Inner projections for two fermions on a ring, with inverse-quartic repulsion

Two spin-polarized fermions on a ring have H = ½(p₁² + p₂²) + V, with V = 2/r⁴ along the chord r, for unit radius. E is the lowest level with total angular momentum 0.

Bounds are rounded outwards (lower ones down, upper ones up). Gaps come from the printed numbers.

Write the state as f(r) times the free state with momenta −1 and 1. On f, H = 1 + K + V, and means ⟨…⟩ have the weight r²(4 − r²)^(1/2) on [0, 2]. Here Krᵏ = ¼k(k + 4) rᵏ − k(k + 1) rᵏ⁻², so Kr = −2/r + (5/4)r and Kr² = −6 + 3r². Its levels are 0, 3, 8, … ⟨Krᵏ⟩ = 0 and ⟨r⟩ = μ = (64/15)/π ≈ 1.358122 give ⟨r⁻¹⟩ = (5/8)μ, ⟨r²⟩ = 2, ⟨r³⟩ = (16/7)μ, ⟨r⁴⟩ = 5, ⟨r⁵⟩ = (128/21)μ, ⟨r⁶⟩ = 14, ⟨r⁷⟩ = (4096/231)μ and ⟨r⁸⟩ = 42.

Schwarz's inequality gives V ≥ |g⟩⟨g|/⟨g²/V⟩ for any g. Choosing g = (K − ε)f makes this weaker repulsion solvable: it lifts as many of K's levels above ε as the quadratic form G = ⟨fg⟩ + ⟨g²/V⟩ has negative directions. Try f = 1, with Kf = 0 and 1/V = r⁴/2:
⟨r⁴f²⟩ = ⟨r⁴⟩ = 5.
So G = (5/2)ε² − ε, negative from 0 to 0.400. Hence E − 1 ≥ 0.400.

At ε = 0.913, one level must be lifted:
f = 1 − 2.8r + 0.19r²
g = 5.6/r − 2.053 − 0.9436r + 0.39653r²
⟨fg⟩ ≈ ⟨5.6/r − 17.733 + 5.8688r + 2.64854r² − 1.28957r³ + 0.0753407r⁴⟩ ≈ −3.3384
⟨g²/V⟩ ≈ ⟨15.68r² − 11.4968r³ − 3.17676r⁴ + 4.15778r⁵ − 0.368886r⁶ − 0.374166r⁷ + 0.078618r⁸⟩ ≈ 3.3324.
G ≈ −0.0060 < 0, so E − 1 ≥ 0.913. Bazley's projection on 1, 2, 4, 8 and 16 of K's eigenfunctions gives 0.400, 0.747, 0.9168, 0.92570 and 0.926585.

Building f from the first n of 1, r, r², …, with Rayleigh–Ritz in r, r², r³, …, encloses E − 1. Gaps are relative to V's shift of this level, about 0.927.
n | lower | upper | gap | time
2 | 0.904 | 0.986 | 8.8% | 10 ms
3 | 0.913 | 0.933 | 2.2% | 10 ms
4 | 0.918 | 0.932 | 1.5% | 20 ms
6 | 0.92626 | 0.92720 | 0.10% | 30 ms
8 | 0.92642 | 0.92674 | 0.035% | 40 ms
12 | 0.9265991 | 0.9266081 | 0.00097% | 70 ms
16 | 0.92660427 | 0.92660456 | 3.1×10⁻⁵% | 0.12 s
24 | 0.9266044109 | 0.9266044157 | 5.2×10⁻⁷% | 0.27 s
So 1.9266044109 ≤ E ≤ 1.9266044157.